Is there a complete gap above band 1 of an oblique lattice with plane group p2?

An atom in the infinite continuum has H = −∇² + V with

V = −2 cos x + 0.8 cos y.

The coordinates are the phases bᵢ·r of the cell's reciprocal basis, so ∇² = ∂x² + 0.5∂x∂y + 1.5∂y², with energies in units of ħ²b₁²/2m. Reciprocal vectors G = (h, j) have integer entries, and |G|² = h² + 0.5hj + 1.5j². Bound Δ = min E₂(k) − max E₁(k), over the whole Brillouin zone of the primitive cell. Γ is the point k = 0.

Bounds are rounded outwards (lower ones down, upper ones up), and squared distances are rounded up. Percentages and bounds on Δ come from the printed numbers, unless marked “before rounding” or “by slope”.

Term by term, V ≥ v = −(2×1 + 0.8×1) = −2.8. Treated as separate oscillators (uncertified), the wells give Δ ≈ 1.5.

well at (in units of π) | per primitive cell | V | curvatures κ | quanta √(2κ) | lowest level
(0, 1) | 1 | −2.80 | 1.09, 2.11 | 1.48, 2.05 | −1.04

Symmetry and time reversal leave 1/2 of the zone, a polygon with corners (3/23, −12/23), (−3/23, 12/23), (14/23, −10/23), (9/23, 10/23) and (9/23, −13/23), where |k|² ≤ 12/23. Plane waves up to a cutoff give upper bounds. On the rest H(k) ≥ d(G) = (|G| − |k|max)² − 2.8. If every d exceeds 0.4, subtracting Σ V|G⟩⟨G|V/(d − 0.4) over them (Schur) gives a lower matrix, whose levels below 0.4 are lower bounds at every k. Where a coarse search puts the edges, the two matrices give:

G² up to | waves | least d | E₁ at (1/2, −1/2) | E₂ at (0, 1/2)
4.5 | 13 | (√6 − 0.722)² − 2.8 ≈ 0.2 | ≤ −1.115, no lower bound | ≤ −0.343, no lower bound
9 | 27 | (√12 − 0.722)² − 2.8 ≈ 4.7 | [−1.14911, −1.14822] | [−0.3855, −0.3842]
18 | 51 | (√19.5 − 0.722)² − 2.8 ≈ 10.8 | [−1.148632, −1.148630] | [−0.384862, −0.384859]

With 51 waves, the symmetry points and corners show that Δ ≤ −0.384 + 1.149 = 0.765:

k | levels for V = 0 | E₁ | E₂
Γ | 0, 1 (×2) | [−1.266, −1.265] | [0.287, 0.288]
(1/2, 0) | 1/4 (×2) | [−1.261, −1.260] | [0.256, 0.257]
(0, 1/2) | 3/8 (×2) | [−1.153, −1.152] | [−0.385, −0.384]
(1/2, −1/2) | 1/2 (×2) | [−1.149, −1.148] | [−0.384, −0.383]
(3/23, −12/23) | 9/23 (×2) | [−1.153, −1.152] | [−0.383, −0.382]
(14/23, −10/23) | 12/23 (×3) | [−1.155, −1.154] | [−0.367, −0.366]

In between, use that H(k) − |k|² is affine in k. Cut the domain into six cells and freeze the lowest state of each centre. Its energy is at least E₁ and convex in k, so the corners prove E₁ ≤ −0.972:

corners | top Ritz value there
(0, 0), (−3/23, 12/23), (9/23, 10/23) | −1.129, −1.035, −1.017
(3/23, −12/23), (0, 0), (6/23, −1/23) | −0.972, −1.233, −1.218
(3/23, −12/23), (14/23, −10/23), (6/23, −1/23) | −1.009, −1.068, −1.163
(3/23, −12/23), (14/23, −10/23), (9/23, −13/23) | −1.089, −1.075, −1.145
(6/23, −1/23), (0, 0), (9/23, 10/23) | −1.242, −1.193, −0.983
(6/23, −1/23), (14/23, −10/23), (9/23, 10/23) | −1.232, −0.988, −0.974

For E₂, cut the domain afresh, and in each cell add to the lower matrix a large multiple of the projector on the centre's lowest state. That has rank one, so the least eigenvalue μ is still at most E₂. For any point c, μ − |k − c|² is concave in k, so its least value at the corners bounds the whole cell. With rounded entries this gives E₂ ≥ −0.778:

corners | μ there | c | squared distance to c | least difference
(0, 0), (−3/23, 12/23), (9/23, 10/23) | 0.230, −0.478, −0.387 | (0.04, 0.49) | 0.372, 0.028, 0.119 | −0.506
(3/23, −12/23), (0, 0), (6/23, −1/23) | −0.546, 0.258, 0.236 | (3/23, −12/23) | 0, 0.392, 0.392 | −0.546
(3/23, −12/23), (14/23, −10/23), (6/23, −1/23) | −0.457, −0.396, 0.153 | (0.31, −0.49) | 0.037, 0.103, 0.291 | −0.499
(3/23, −12/23), (14/23, −10/23), (9/23, −13/23) | −0.383, −0.377, −0.377 | (0.36, −0.48) | 0.061, 0.071, 0.011 | −0.448
(6/23, −1/23), (0, 0), (9/23, 10/23) | 0.227, 0.287, −0.458 | (9/23, 10/23) | 0.392, 0.522, 0 | −0.458
(6/23, −1/23), (14/23, −10/23), (9/23, 10/23) | 0.235, −0.506, −0.506 | (0.5, 0) | 0.066, 0.272, 0.272 | −0.778

Conversely, E₁ ≥ −1.1486315 at (1/2, −1/2) and E₂ ≤ −0.3848593 at (0, 1/2), so Δ ≤ 0.7637722. The slack is the distance to that, as a share of its size. Now bisect the worst cell repeatedly, each half keeping its parent's bound if that is better. Here the corner values and distances aren't rounded. For comparison, the last column uses only that √(E + 2.8) has slope at most 1 in k, with at least as many cells.

cells | max E₁ ≤ | min E₂ ≥ | Δ ≥ | slack | time | Δ ≥, by slope
3 + 3 | −0.738 | −1.010 | −0.272 | 136% | 16 ms | −3.499
6 + 6 | −0.972 | −0.778 | 0.194 | 75% | 44 ms | −1.803
24 + 24 | −1.091 | −0.428 | 0.663 | 13% | 0.2 s | −0.369
100 + 100 | −1.1461 | −0.3870 | 0.7591 | 0.61% | 0.8 s | 0.329
400 + 400 | −1.1486300 | −0.3848627 | 0.7637673 | 0.00064% | 3.5 s | 0.592

So 0.7637673 ≤ Δ ≤ 0.7637722, and the gap is complete. Before rounding, the cutoff's uncertainty in the two levels behind the upper bound makes up 72% of this interval. Discarding the cells whose bounds rule them out puts the maximum within 0.021 of (1/2, −1/2) and the minimum within 0.047 of (0, 1/2), up to symmetry, so the gap is indirect. The oscillator estimate is about 2.0 times the gap.

The same proof at other depths gives:

V scaled by | max E₁ | min E₂ | Δ
0.25 | [0.220, 0.221] | [0.349, 0.351] | [0.128, 0.131]
0.5 | [−0.201, −0.198] | [0.164, 0.166] | [0.362, 0.367]
0.75 | [−0.662, −0.657] | [−0.094, −0.090] | [0.563, 0.572]
1 | [−1.1486315, −1.1486300] | [−0.3848627, −0.3848593] | [0.7637673, 0.7637722]